A ground-state bootstrap for a spin-½ chain with YIY, YY, X and Z terms

Each site n ∈ ℤ has a spin ½, with Pauli matrices Xₙ, Yₙ, Zₙ, and

H = Σₙ [YₙYₙ₊₂ − YₙYₙ₊₁ + 2 Xₙ − 0.5 Zₙ].

Without a trial state, bound ⟨Zₙ⟩ and the energy per site, e, in every translation-invariant ground state.

Bounds are rounded outwards (lower ones down, upper ones up). Widths and percentages come from the printed bounds.

A ground state is stationary and no local operator A can lower its energy, so ⟨[H, A]⟩ = 0 and ⟨A†[H, A]⟩ ≥ 0. Here

[H, Xₙ] = 2i(−0.5Yₙ + Yₙ₋₁Zₙ + ZₙYₙ₊₁ − Yₙ₋₂Zₙ − ZₙYₙ₊₂),
[H, Yₙ] = 2i(0.5Xₙ + 2Zₙ),
[H, Zₙ] = 2i(−2Yₙ − Yₙ₋₁Xₙ − XₙYₙ₊₁ + Yₙ₋₂Xₙ + XₙYₙ₊₂).

A semidefinite program over locally translation-invariant density matrices on four spins gives only ⟨Zₙ⟩ ≥ −1. Each line adds one equation, or the real part of one inequality, rescaled and with its strings translated to the origin. It was picked for its gain and brevity, from up to 12 violated ones tried at that step. Its value at the previous optimum and the program's new bound follow. Any last steps that gained almost nothing are left out.
- A = Y₁: ⟨X₁ + 4Z₁⟩ = 0 (was −4.00), and now ⟨Zₙ⟩ ≥ −0.243.
- A = 2Y₁Y₂ − iZ₁Y₂: ⟨40X₁ − 9Z₁ + 16X₁X₂ − 4X₁Z₂ − 4Y₁Y₂ + 4Y₁Y₃⟩ ≤ −16 (was 56.99), and now ⟨Zₙ⟩ ≥ −0.006.
- A = 2Y₁ − 2iZ₁ − Y₁X₂: ⟨10X₁ − 3Z₁ − 8X₁X₂ − 10Y₁Y₂ + 2Z₁X₂ − 4Z₁Z₂ + 10Y₁Y₃⟩ ≤ −16 (was 3.04), and now ⟨Zₙ⟩ ≥ 0.101.
- A = 2Y₁ − iZ₁: ⟨5X₁ − Z₁ − Y₁Y₂ + Y₁Y₃⟩ ≤ −4 (was −2.98), and now ⟨Zₙ⟩ ≥ 0.152.

Starting afresh from ⟨Zₙ⟩ ≤ 1:
- A = Y₁: ⟨X₁ + 4Z₁⟩ = 0 (was 4.00), and now ⟨Zₙ⟩ ≤ 0.243.
- A = Z₁Y₂: ⟨2X₁ + 4Y₁Y₂ − Z₁X₂ − 4Z₁Z₂ − 2X₁Y₂Y₃ + 2Y₁X₂Y₃ − 2Y₁X₃Y₄⟩ = 0 (was −1.94), and now ⟨Zₙ⟩ ≤ 0.237.

Starting afresh from e ≤ 2.642:
- A = Y₁Y₂ − 2iZ₁Y₂ − Z₁Z₂: ⟨32X₁ − 3Z₁ + 16X₁X₂ − 2X₁Z₂ − 10Y₁Y₂ + 12Y₁Y₃ + 4Y₁X₂Y₃ − 4Y₁Y₂X₃ + 4Y₁Y₃X₄⟩ ≤ −16 (was 47.72), and now e ≤ 0.193.
- A = 2Y₁ − 2iZ₁ + iZ₁X₂: ⟨20X₁ − 5Z₁ − 16X₁X₂ − 20Y₁Y₂ + 24Y₁Y₃ − 8Y₁X₂Y₃ + 8Y₁Y₂X₃ − 8Y₁Y₃X₄⟩ ≤ −32 (was 26.13), and now e ≤ −1.318.
- A = X₁ + 2iY₁ + 2Z₁: ⟨34X₁ − 13Z₁ − 20Y₁Y₂ + 20Y₁Y₃⟩ ≤ −36 (was −22.96), and now e ≤ −1.830.

The state may be averaged over complex conjugation and over the Pauli strings that commute with H, which settles many equations. With the remaining ones that fit the window (for single strings A within it), and the inequalities of all A on k adjacent spins, the bounds are as follows. Widths are those of e, relative to the estimate |e| ≈ 2.24953 from the trial state below.

spins | k | equations | ⟨Zₙ⟩ | e | width / |e| | time
3 | 1 | 2 | 0.167 to 0.243 | −2.379 to −2.061 | 14% | 0.04 s
4 | 2 | 8 | 0.181 to 0.236 | −2.318 to −2.121 | 8.8% | 0.2 s
5 | 3 | 36 | 0.201 to 0.233 | −2.288 to −2.157 | 5.8% | 2 s
6 | 3 | 152 | 0.206 to 0.228 | −2.262 to −2.159 | 4.6% | 37 s

A matrix-product state of bond dimension 32 has ⟨Zₙ⟩ = 0.2243 and proves e ≤ −2.24953. On five spins:

conditions | ⟨Zₙ⟩
equations only | −0.220 to 0.233
equations, k = 1 | 0.188 to 0.233
equations, k = 2 | 0.194 to 0.233
equations, k = 3 | 0.201 to 0.233
e ≤ −2.24953 only | 0.037 to 0.394
equations, k = 3, e ≤ −2.24953 | 0.212 to 0.227

The interval from commutators, of width 0.032, is 11 times narrower than the one from the trial energy, of width 0.357. On five spins positivity alone gives e ≥ −2.288, and commutators add nothing to these digits. Without a trial state, the best bounds are 0.206 ≤ ⟨Zₙ⟩ ≤ 0.228 and −2.262 ≤ e ≤ −2.159. They come from the first table's row for six spins. The programs' certificates are not printed.